Young-diagram inequalities for an SU(3) strip with three sites, one square and one pentagon per cell

For each n ∈ ℤ, the sites aₙ, bₙ and cₙ have three states (colours), P swaps two sites, and

H = Σₙ [P(aₙ, bₙ) + P(aₙ, bₙ₊₁) + P(bₙ, aₙ₊₁) + P(bₙ, cₙ₊₁) + P(cₙ, aₙ₊₂)].

Bound the ground-state energy per cell, e, in exact rationals.

Bounds are rounded outwards (lower ones down, upper ones up). The gap and percentages come from the printed bounds.

Averaged over n, let x = ⟨P(aₙ, bₙ)⟩, y = ⟨P(aₙ, bₙ₊₁)⟩, z = ⟨P(bₙ, aₙ₊₁)⟩ and u = ⟨P(bₙ, cₙ₊₁) + P(cₙ, aₙ₊₂)⟩/2, so that e = x + y + z + 2u. A block here is two groups of sites, with one coupling inside each and one between them. The sum P(A) of all swaps in a group equals Σ(column − row) over the boxes of its Young diagram, which has at most three rows and is written by row lengths. The swaps across are P(A; B) = P(A ∪ B) − P(A) − P(B), and α⊗β → γ gives the diagrams of A, B and A ∪ B. A block's lowest level, averaged over its images under the lattice's symmetries, is a linear inequality on the means, and a linear program combines these.

Single bonds give x ≥ −1, y ≥ −1, z ≥ −1 and u ≥ −1, so e ≥ −1 − 1 − 1 − 2 = −5. Such blocks of three gain nothing in x, y, z and u alone.

Blocks of four sites:
- P(a₁, a₂; b₁, b₂) is least for [11]⊗[2] → [211], at −2 + 1 − 1 = −2, tied with [2]⊗[11] → [211] and [2]⊗[2] → [22], so 2x + y + z ≥ −2 (the last optimum had −4).
- P(a₁, a₃, c₃; b₂) is least for [21]⊗[1] → [211], at −2 − 0 = −2, so y + z + u ≥ −2 (was −3).
Then e = (1/2)(2x + y + z) + (1/2)(y + z + u) + (3/2)u ≥ −1 − 1 − 3/2 = −7/2 = −3.5. An optimal point is x = −1/2, y = −1/2, z = −1/2, u = −1.

Blocks of five sites:
- P(a₁, a₂, a₃, c₃; b₂) is least for [22]⊗[1] → [221], at −2 − 0 = −2, tied with [31]⊗[1] → [311], so x + y + z + u ≥ −2 (was −5/2).
Then e = (x + y + z + u) + u ≥ −2 − 1 = −3. An optimal point is x = 0, y = 0, z = −1, u = −1. Such blocks of six gain nothing in x, y, z and u alone.

All two-group blocks of up to six among nine consecutive sites (ordered a₁, b₁, c₁, a₂, …), with 16 unknowns, stay at −3.

From above, take products of antisymmetrized blocks. A swap is −1 inside one, and between blocks its mean is the chance of equal colours. Periods of 1, 2, 3 and 4 cells were searched.
- Single sites, repeated every cell: give colour 1 to a₁, colour 2 to b₁ and colour 3 to c₁. Then x = 0, y = 0, z = 0 and u = 0, so e ≤ 0.
- Pairs, repeated every cell: antisymmetrize b₁c₂ in colours {1, 2}; give colour 3 to a₁. Then x = 0, y = 0, z = 0 and u = (−1 + 0)/2 = −1/2, so e ≤ −1.
- Up to three sites: nothing lower was found.

Numerically, weighted clusters of 9 sites certify e ≥ −2.903 (0.7 s for the best cluster tried), and a matrix-product state of bond dimension 32 certifies e ≤ −1.933 (3 s). The gap between the rational bounds −3 and −1 is 2.00, about 56% of the best upper bound's depth below the infinite-temperature energy of 5/3.

The matrix-product state has x = −0.268, y = −0.098, z = −0.278 and u = −0.644 (uncertified).

With coupling J on the u bonds, e = x + y + z + 2Ju. The inequalities above give:

J | optimal x, y, z, u | e ≥
0 to 1/2 | 0, −1, −1, 0 | −2
1/2 to 4 | 0, 0, −1, −1 | −1 − 2J